Temple's bound with a proved gap for a 2×4 ladder in the Hubbard model

The eight sites have one orbital each, and the 10 bonds are 1–2–3–4, 5–6–7–8, 1–5, 2–6, 3–7 and 4–8. The Hamiltonian is H = −t Σ hᵢⱼ + U Σ nᵢ↑nᵢ↓, where hᵢⱼ = Σσ (c†ᵢσ cⱼσ + h.c.) hops along a bond. Here t = 1 and U = 6, so energies are in units of t.

With four electrons and total spin 0, this finite lattice model has 336 multiplets, with energies E₀ ≤ E₁ ≤ …. We bound E₀ from both sides, using only products of the Hamiltonian with vectors.

Bounds are rounded outwards: lower ones (including Temple's ρ) down, and upper ones (the mean energies) up. Differences and percentages come from the printed numbers.

Temple's inequality says that a state with mean energy m and variance σ² gives E₀ ≥ m − σ²/(ρ − m), provided that m < ρ ≤ E₁. It follows from ⟨(H − E₀)(H − ρ)⟩ ≥ 0. A Ritz value for E₁ is an upper bound, so it can't serve as ρ. But the repulsion is positive, so no level Eⱼ falls as U grows, and at U = 0 all are known. The one-electron levels are ±2.618, ±1.618, ±0.618 and ±0.382. Listing their occupations from the lowest up, the free singlets begin:

level | occupations | energy
E₀ | 22 | −8.472
E₁ | 211 | −7.472
E₂ | 2101 | −7.236
E₃–E₅ | 21001, 121, 202 | −6.472

The free E₁ gives ρ = −7.473, but at U = 6 the best trial state has m = −7.0021747, which is above it. So start from E₃ ≥ −6.473 and raise U in steps, with the start and the steps planned from the numerical low spectrum up to the final U. Eⱼ ≥ x means that at most j levels lie below x, so finding i of them in a window under x leaves at most j − i below the window, there and at all larger U. Residuals verify each value to 10⁻⁴ (<0.01 s in all, without the planning).

U | known | eigenvalues found below that | conclusion
1.4 | E₃ ≥ −6.473 | −6.4808 | E₂ ≥ −6.481
2.2 | E₂ ≥ −6.481 | −6.5007 | E₁ ≥ −6.501

So ρ = −6.501 is valid at U = 6, whereas such a chain from E₂ is estimated to end near −7.25. The trial states are Lanczos vectors grown from the free ground singlet, which has Σ⟨nᵢ↑nᵢ↓⟩ = 8×0.0625 = 0.5000, and so m ≈ −8.472 + 6×0.5000. The tridiagonal matrix begins with −5.47, 2.90, 8.72, 4.03, 5.07 on its diagonal and 3.57, 4.21, 6.31, 4.19 beside it. Lehmann's bound is Temple's for the vector of the same Krylov space that makes it highest. Widths are shares of the 1.53 that m gains in all.

Lanczos steps | m ≥ E₀ | σ² | ρ − m | Temple | width | Lehmann | width
0 | −5.472 | 12.8 | −1.029 | no bound | – | no bound | –
1 | −6.790 | 2.12 | 0.289 | −14.2 | 484% | −13.6 | 445%
2 | −6.938 | 0.410 | 0.437 | −7.88 | 62% | −7.72 | 51%
3 | −6.988 | 0.104 | 0.487 | −7.21 | 15% | −7.16 | 11%
4 | −6.9988 | 0.0202 | 0.4978 | −7.040 | 2.7% | −7.031 | 2.1%
6 | −7.001926 | 0.001742 | 0.500926 | −7.0055 | 0.23% | −7.0043 | 0.16%
8 | −7.00215 | 0.000175 | 0.50115 | −7.00250 | 0.023% | −7.00238 | 0.015%
10 | −7.0021747 | 0.0000069 | 0.5011747 | −7.002189 | 0.00093% | −7.002186 | 0.00074%

Taking E₀ ≈ −7.0021747, after three steps the upper bound is off by 0.014 and Temple's by 0.21. The inequality allows the admixed states to sit at ρ, 0.501 above E₀, while their typical excitation energy σ²/(m − E₀) is 0.104/0.014 ≈ 7.4. The numerical E₁ ≈ −5.790 in place of ρ would narrow Temple's last bracket by a factor of 2.42. Temple's last bound is −7.002189, and Lehmann's best gives −7.002186 ≤ E₀ ≤ −7.0021747. This singlet is nondegenerate, with the next at least 0.5011747 higher.